A one-dimensional cluster A₃B₂ with contact forces

The real line holds three bosons A of mass 1 and two bosons B of mass 2. H = Σpᵢ²/2mᵢ + Σgᵢⱼδ(xᵢ − xⱼ) over ten pairs (ħ = 1), where g(AA) = −2, g(AB) = −4 and g(BB) = 1. Is A₃B₂ stable, and where is the bottom E of its spectrum?

Decimal bounds, including those on the margin of stability, are rounded outwards (lower ones down, upper ones up). Percentages come from the printed bounds.

A pair of reduced mass μ has the cusp exp(−κ|x|), with κ = −μg: κ(AA) = 2 × 1/2 = 1, κ(AB) = 4 × 2/3 = 8/3 and κ(BB) = −1 × 1 = −1. So A₂ is bound at −½ × 1 × 2 = −1 and AB is bound at −½ × 8/3 × 4 = −16/3.

Hall–Post: the internal kinetic energy is the sum of the pairs' relative ones with weights (mᵢ + mⱼ)/7, and each weight divides that pair's energy. Dropping the BB repulsion leaves E ≥ −3 × 1/(2/7) − 6 × (16/3)/(3/7) = −511/6 ≥ −85.1667.

Barta: E is at least the least Hψ/ψ of any positive ψ. The product ψ of the ten cusps cancels every δ, and decays in each gap at the rate a = Σκ of the pairs spanning it. With vᵢ = −∂ᵢ ln ψ/mᵢ, the six orderings up to reflection have
ordering | a | v | Hψ/ψ = −Σ½mv² | probability
AAABB | 22/3, 38/3, 16, 7 | −22/3, −16/3, −10/3, 9/2, 7/2 | −242/9 − 128/9 − 50/9 − 81/4 − 49/4 = −475/6 | 0.1055
AABAB | 22/3, 38/3, 9, 7 | −22/3, −16/3, 11/6, 2, 7/2 | −242/9 − 128/9 − 121/36 − 2 − 49/4 = −1057/18 | 0.1875
AABBA | 22/3, 38/3, 9, 22/3 | −22/3, −16/3, 11/6, 5/6, 22/3 | −242/9 − 128/9 − 121/36 − 25/36 − 242/9 = −1297/18 | 0.1790
ABAAB | 22/3, 9, 9, 7 | −22/3, −5/6, 0, 2, 7/2 | −242/9 − 25/36 − 2 − 49/4 = −251/6 | 0.2639
ABABA | 22/3, 9, 9, 22/3 | −22/3, −5/6, 0, 5/6, 22/3 | −242/9 − 25/36 − 25/36 − 242/9 = −331/6 | 0.1259
BAAAB | 7, 9, 9, 7 | −7/2, −2, 0, 2, 7/2 | −49/4 − 2 − 2 − 49/4 = −57/2 | 0.1382
The least value, in AAABB, proves E ≥ −475/6 ≥ −79.1667. The probabilities go as 1/Πa, halved for ABABA and BAAAB with no separate mirror image, and averaging with their unrounded values gives E ≤ −54.1827.

The v need not be a gradient. Squaring ∂ᵢ + mᵢvᵢ proves E ≥ −max Σ½mv² whenever the separation speeds of two neighbours, before and after their exchange, add up to at least −2g: 4 for AA, 8 for AB and −2 for BB. The optimum rounds to this, with v reversed and negated in mirror images.
ordering | v | Σ½mv²
AAABB | −6.47, −4.47, −2.47, 3.86, 2.86 | 57.05055
AABAB | −6.93, −4.93, 0.56, 2.23, 4.26 | 57.11255
AABBA | −6.58, −4.58, 1.64, 0.64, 6.61 | 57.08165
ABAAB | −7.21, −2.36, 0.15, 2.15, 4.81 | 57.02025
ABABA | −7.12, −1.78, 0, 1.78, 7.12 | 57.0312
BAAAB | −5.15, −2, 0, 2, 5.15 | 57.045
In AABBA, for instance, AA has 2 × 2 = 4, AB has 6.22 + 1.78 = 8 with ABABA, BB has 2 × (−1) = −2 and BA has 5.97 + 2.03 = 8 with AABAB. Hence E ≥ −57.11255.

For an upper bound, let the rate in a gap depend freely on the two groups that it separates: a = 7 for A–A₂B₂, 8.3 for B–A₃B, 12 for A₂–AB₂, 10.2 for AB–A₂B and 15 for B₂–A₃.
ordering | probability, rounded to sum to 1 | v | Σ½mv² | contacts Σga
AAABB | 0.1299 | −7, −5, −3, 3.35, 4.15 | 69.95 | −14 − 24 − 60 + 8.3 = −89.7
AABAB | 0.1910 | −7, −5, 0.9, 1.9, 4.15 | 56.84 | −14 − 48 − 40.8 − 33.2 = −136
AABBA | 0.2265 | −7, −5, 0.9, 1.6, 7 | 64.87 | −14 − 48 + 10.2 − 28 = −79.8
ABAAB | 0.2247 | −7, −1.6, 0, 1.9, 4.15 | 46.09 | −28 − 40.8 − 20.4 − 33.2 = −122.4
ABABA | 0.1332 | −7, −1.6, 0, 1.6, 7 | 54.12 | −28 − 40.8 − 40.8 − 28 = −137.6
BAAAB | 0.0947 | −4.15, −1.9, 0, 1.9, 4.15 | 38.06 | −33.2 − 20.4 − 20.4 − 33.2 = −107.2
The unrounded entries give E ≤ −55.8861, and sums of 3, 8 and 24 such functions, with identical particles told apart and then symmetrized, give −56.1960, −56.3207 and −56.3560 (4.7 s).

Against E ≤ −56.3560, relative gaps are 51% for Hall–Post, 40% for Barta and 1.3% for the unrounded v, whose bound is −57.0617 (30 ms). Dropping the BB repulsion lowers that to −60.248. Uncertified, the optimum's multipliers (and the trial state) give probability 0.252 (0.230) to AABBA, 0.195 (0.215) to ABAAB and 0.196 (0.200) to AABAB, the trial state's three likeliest orderings, while ⟨δ⟩ is 3.24 (3.22) for AA, 4.07 (4.02) for AB and 2.89 (3.21) for BB.

The same bound on the fragments gives thresholds of at least −29.8960 for A + A₂B₂, at least −28.4588 for B + A₃B, at least −19.8210 for AB + A₂B, at least −12.0896 for A₂ + AB₂ and −4 for B₂ + A₃. So A₃B₂ is stable, by at least 26.4600, or about 47% of |E|.